A moment bootstrap for the t–J model on the edge-centred cubic lattice at n = 5/8

Spin-½ electrons move on an infinite three-dimensional lattice with sites A, B, C and D in each cell, and the operators c are projected so that no site is doubly occupied. Each cell's bonds, with the far end's cell offset in brackets, are A–B, A–C, A–D, B–A(1,0,0), C–A(0,1,0), D–A(0,0,1). Coordination numbers are 6 for A, and 2 for B, C and D.

  H = Σ_bonds [−t T_ij + J(S_i·S_j − (1/4) n_i n_j)],

with T_ij = Σ_σ (c†_iσ c_jσ + h.c.), n_i = n_i↑ + n_i↓ and S_i the spin at i. Here t = 1 and J = 0.3. There are n = 5/8 electrons per site, or 5/2 per cell, and e is the ground-state energy per site. Which families of operators raise the lower bound on e most?

Bounds on e are rounded outwards (lower ones down, upper ones up). Gaps and percentages come from the rounded bounds.

For any operators O_a, the matrix ⟨O_a† O_b⟩ is positive semidefinite. The expectation values (moments) of a ground state averaged over the symmetries of H obey this. So the least energy of all symmetric moments that do, and that have the given density, is a lower bound, which a sum of squares certifies. Sites are named by position, so B100 is site B of cell (1,0,0). The equations of motion
  [c↑(A111), H] = −[c↑(B011) + c↑(C101) + c↑(D110) + c↑(B111) + c↑(C111) + c↑(D111)] − 0.075 [n(B011) + n(C101) + n(D110) + n(B111) + n(C111) + n(D111)] c↑(A111) + 0.15([S(B011) + S(C101) + S(D110) + S(B111) + S(C111) + S(D111)]·σ c(A111))↑ + 0.5 n(A111) [c↑(B011) + c↑(C101) + c↑(D110) + c↑(B111) + c↑(C111) + c↑(D111)] − (S(A111)·σ [c(B011) + c(C101) + c(D110) + c(B111) + c(C111) + c(D111)])↑,
  [c↑(B000), H] = −[c↑(A000) + c↑(A100)] − 0.075 [n(A000) + n(A100)] c↑(B000) + 0.15([S(A000) + S(A100)]·σ c(B000))↑ + 0.5 n(B000) [c↑(A000) + c↑(A100)] − (S(B000)·σ [c(A000) + c(A100)])↑
suggest which O to try, with σ the Pauli matrices.

Positive density matrices on single bonds, kept throughout, give e ≥ −1.3184. At that optimum the amplitudes g = ⟨c†_i↑ c_j↑⟩ around site A have Σg² = 6 × 0.2133² ≈ 0.273, above Pauli's limit ⟨n↑⟩(1 − ⟨n↑⟩) = 0.189 × 0.811 ≈ 0.153. Operators are taken from windows: those of radius 0 to 4, counted in bonds, around the site B000 hold 1, 3, 13, 23 and 69 sites. Taking as O every c_i and c†_i in the largest window gives −0.9790. That optimum has Σg² = 6 × 0.136² ≈ 0.111. The site is empty, spin up or spin down with probabilities 0.347, 0.3265 and 0.3265, and Cauchy–Schwarz limits Σg² to 0.347 × 0.3265 ≈ 0.113. With windows of radius 0, 1, 2, 3 and 4 this bound is −1.3184, −1.3184, −0.9927, −0.9824 and −0.9790.

Upper bounds come from trial states. Uncorrelated sites, filled at random, have energy −45/1024. A Fermi sea with one fixed spin direction on each site (a net spin of 0.31 per site) gives e ≤ −0.5965. Separate rods holding 5/6 of the bonds, in matrix-product states of bond dimension 120, give e ≤ −0.6322. A gap is the distance from a lower bound to −0.6322, relative to the energy −45/1024 + 0.6322 ≈ 0.5883 gained over the uncorrelated sites.

Each round now tries every remaining family and keeps the best. One-site operators fill the window of radius 4, and the others that of radius 3, which has 22 bonds. Here a pair i, j is a bond; a triple i, j, k is any three connected sites; l is two bonds from i; ñ_i = n_i − 2/3. Adjoints and all spin components are included. The 5-site ρ is the density matrix of the sites B010 C100 A110 B110 C110. A ground state also has ⟨[H, O]⟩ = 0, which is tried for number-conserving O of low degree whose equation needs no new moments. Trials above a size limit were skipped. Each entry is the rise of the rounded lower bound, in percent of the distance 0.3468 from −0.9790 to the upper bound, and 0 stands for anything under 0.05.
family | new moments at first | round 1 | round 2 | round 3
{n_i, S_i, c†_i c_j} | 280 | 18.3 | 0 | 0.6
c_i c_j | 44 | 0 | 0 | 0
ñ_i c_j | 172 | 30.6 | 0.1 | not tried
S_i c_j | 241 | 68.5 | kept | kept
c_i c_j c_k | 307 | 0 | 0 | 0.1
c_i c_l | 124 | 0 | 0 | 0.1
ñ_i c_l | 364 | 0 | 0.1 | not tried
S_i c_l | 543 | 0 | 1.3 | kept
5-site ρ | 111 | 33.3 | 0 | 0.4
⟨[H, O]⟩ = 0 | 0 | no equations | no equations | 0
Once S_i c_j is in, the gain from S_i c_l grows from 0% to 1.3%. Once S_i c_l is in, the gain from {n_i, S_i, c†_i c_j} grows from 0% to 0.6%. Most of what 5-site ρ offered in round 1 is also supplied by S_i c_j. Most of what ñ_i c_j offered in round 1 is also supplied by S_i c_j.

In the ladder each row adds to those above it. The last columns are some uncertified means at one optimum. Sums and limits use their unrounded values.
added | moments | largest matrix | seconds for this solve alone | lower bound | gap | T_ij | S_i·S_j | n_i n_j | Σg² | its Cauchy–Schwarz limit
bonds only | 5 | 2 | <0.1 | −1.3184 | 117% | 0.853 | −0.064 | 0.085 | 0.273 | 0.118
c_i | 54 | 69 | 0.1 | −0.9790 | 59% | 0.544 | −0.271 | 0.362 | 0.111 | 0.113
S_i c_j | 295 | 113 | 0.7 | −0.7413 | 19% | 0.448 | −0.073 | 0.330 | 0.075 | 0.123
S_i c_l | 1196 | 203 | 9 | −0.7367 | 18% | 0.447 | −0.062 | 0.340 | 0.075 | 0.123
{n_i, S_i, c†_i c_j} | 1445 | 203 | 12 | −0.7346 | 17% | 0.445 | −0.064 | 0.338 | 0.074 | 0.123
A spin with six neighbours has Σ_j S_i·S_j ≥ −2. In the row 'c_i', site A holds a spin with probability 0.653, which allows −1.306, yet the sum is −1.627. The later rows respect this to 0.01 at that site.

From the bound −0.7346 after round 3, leaving out S_i c_j costs 0.1452; c_i costs 0.0251; S_i c_l costs 0.0066; {n_i, S_i, c†_i c_j} costs 0.0021.

The gap 0.1024 of the best bound splits among the terms of H by the difference of their uncertified means:
term | coefficient per site | mean in the bound | in the best trial state | part of the gap
T_ij | −1.5 | 0.4453 | 0.3811 | 0.096
S_i·S_j | 0.45 | −0.0636 | −0.0542 | 0.004
n_i n_j | −0.1125 | 0.3376 | 0.3219 | 0.002

Result: −0.7346 ≤ e ≤ −0.6322, a gap of 17%. The best mean-field energy found, −0.5965, is too high by 0.0357 to 0.1381.